Effective mass along ∇z from the ground state's density, in a body-centred tetragonal lattice with space group I4₁/a

In the infinite continuum, H = −∇² + (∇²√ρ)/√ρ has ground state √ρ, where

ρ = 1 + 0.35 C₁ − 0.5 C₂
C₁ = cos x cos z + sin y sin z
C₂ = sin(2x + y) sin z − cos(x − 2y) cos z

The coordinates are the phases of the reciprocal basis vectors, in which ∇² = ∂x² + ∂y² + 0.75∂z². For small k along ∇z the lowest band is φ|k|². Bound φ = m/m*, which is also a mean-field condensate's superfluid fraction at this density.

Bounds are rounded outwards (lower ones down, upper ones up). Percentages come from the printed numbers.

For periodic u, the state √ρ exp(iκ(z + u)) has energy κ²J, where J = ⟨ρ|∇(z + u)|²⟩ is a mean over the cell. The best u is exact to order κ², so φ = min J/0.75. Subdividing the cell proves 0.1 ≤ ρ ≤ 1.9, so φ ≥ 0.1. By Cauchy–Schwarz, any conserved current also gives a lower bound. A uniform one gives φ ≥ 1/⟨1/ρ⟩ ≥ 0.73, and straight streamlines (Leggett) the mean of each line's harmonic mean, φ ≥ 0.77. At fixed z, ρ averages to 1, so no u(z) improves on φ ≤ 1.

Any u has a residual r = ∇·ρ∇(z + u), and correcting it would lower J by exactly ⟨r (−∇·ρ∇)⁻¹ r⟩. Replacing ρ there by its extremes puts the minimum between J − R/0.1 and J − R/1.9, where R = ⟨r (−∇²)⁻¹ r⟩. These ten waves are needed, with −∇²f = tf:

wave | t | mean square
f₁ = cos x sin z − sin y cos z | 1.75 | 1/2
f₂ = sin(2x + y) cos z + cos(x − 2y) sin z | 5.75 | 1/2
f₃ = sin x cos y | 2 | 1/4
f₄ = cos x sin y cos 2z | 5 | 1/8
f₅ = cos 2x sin 2z + cos 2y sin 2z | 7 | 1/2
f₆ = sin(3x + y) − sin(x − 3y) | 10 | 1
f₇ = sin 2x sin 2y sin 2z | 11 | 1/8
f₈ = sin(3x + y) cos 2z + sin(x − 3y) cos 2z | 13 | 1/2
f₉ = sin(3x − y) cos 2z + sin(x + 3y) cos 2z | 13 | 1/2
f₁₀ = cos(4x + 2y) sin 2z + cos(2x − 4y) sin 2z | 23 | 1/2

∇z·∇C₁ = −0.75 f₁ and ∇z·∇C₂ = 0.75 f₂. So u = 0 has r = −0.2625 f₁ − 0.375 f₂ and R = 0.2625²×(1/2)/1.75 + 0.375²×(1/2)/5.75 ≈ 0.03192, giving 0.574 ≤ φ ≤ 0.978, which gains nothing from below. Next vary u in f₁ and f₂.

−∇·(C₁∇f₁) = −(5/2) f₄ + (7/8) f₅
−∇·(C₂∇f₁) = −(1/2) f₃ − (1/4) f₄ − (3/8) f₅ + (3/4) f₆ − (7/4) f₇ − (9/8) f₈
−∇·(C₁∇f₂) = (3/2) f₃ + (9/4) f₄ + (11/8) f₅ + (7/4) f₆ + (15/4) f₇ + (17/8) f₈
−∇·(C₂∇f₂) = −(13/4) f₉ − (23/8) f₁₀

With coefficients c₁ and c₂, J = 0.75 + 0.2625 c₁ + 0.375 c₂ + 0.875 c₁² + 2.875 c₂². Near its minimum, u = −0.15 f₁ − 0.07 f₂ has J ≈ 0.71815 and
r = 0.0275 f₂ + 0.07425 f₃ − 0.057375 f₄ + 0.10775 f₅ − 0.013375 f₆ + 0.223125 f₇ + 0.1364375 f₈ + 0.11375 f₉ + 0.100625 f₁₀.
Then R ≈ 0.00368 (its largest parts being 23% from f₅, 19% from f₈ and 19% from f₃), so 0.908 ≤ φ ≤ 0.955. The best u has the symmetry of ∇z·∇ρ, and all such waves up to a cutoff give:

symmetrized waves in u | J/0.75 ≤ | φ ≥ | φ ≤ | width/(1 − φ) | time
5 with t ≤ 5.75 | 0.957 | 0.918 | 0.955 | 76% | 0.8 ms
11 with t ≤ 11 | 0.955 | 0.932 | 0.954 | 45% | 0.7 ms
25 with t ≤ 19 | 0.9526 | 0.9441 | 0.9521 | 16% | 1 ms
57 with t ≤ 31.75 | 0.9516 | 0.9500 | 0.9515 | 3.1% | 1 ms
127 with t ≤ 55 | 0.95135 | 0.95099 | 0.95133 | 0.70% | 2 ms
282 with t ≤ 95 | 0.951291 | 0.951236 | 0.951288 | 0.11% | 6 ms
514 with t ≤ 143 | 0.9512823 | 0.9512719 | 0.9512818 | 0.020% | 13 ms

So 1.051213 ≤ m*/m ≤ 1.051225. Second order in ρ − 1 gives 1 − 0.03192/0.75, which is provably too high, by about 13% of 1 − φ. Along ∇x, φ lies in [0.9174, 0.9179], so that direction is heavier.

Changing the modulation gives:

ρ | second order | certified φ
1 + 0.175 C₁ − 0.25 C₂ | 0.9894 | [0.9890, 0.9891]
1 − 0.5 C₂ | 0.9837 | [0.9827, 0.9828]
1 + 0.35 C₁ | 0.9738 | [0.9729, 0.9730]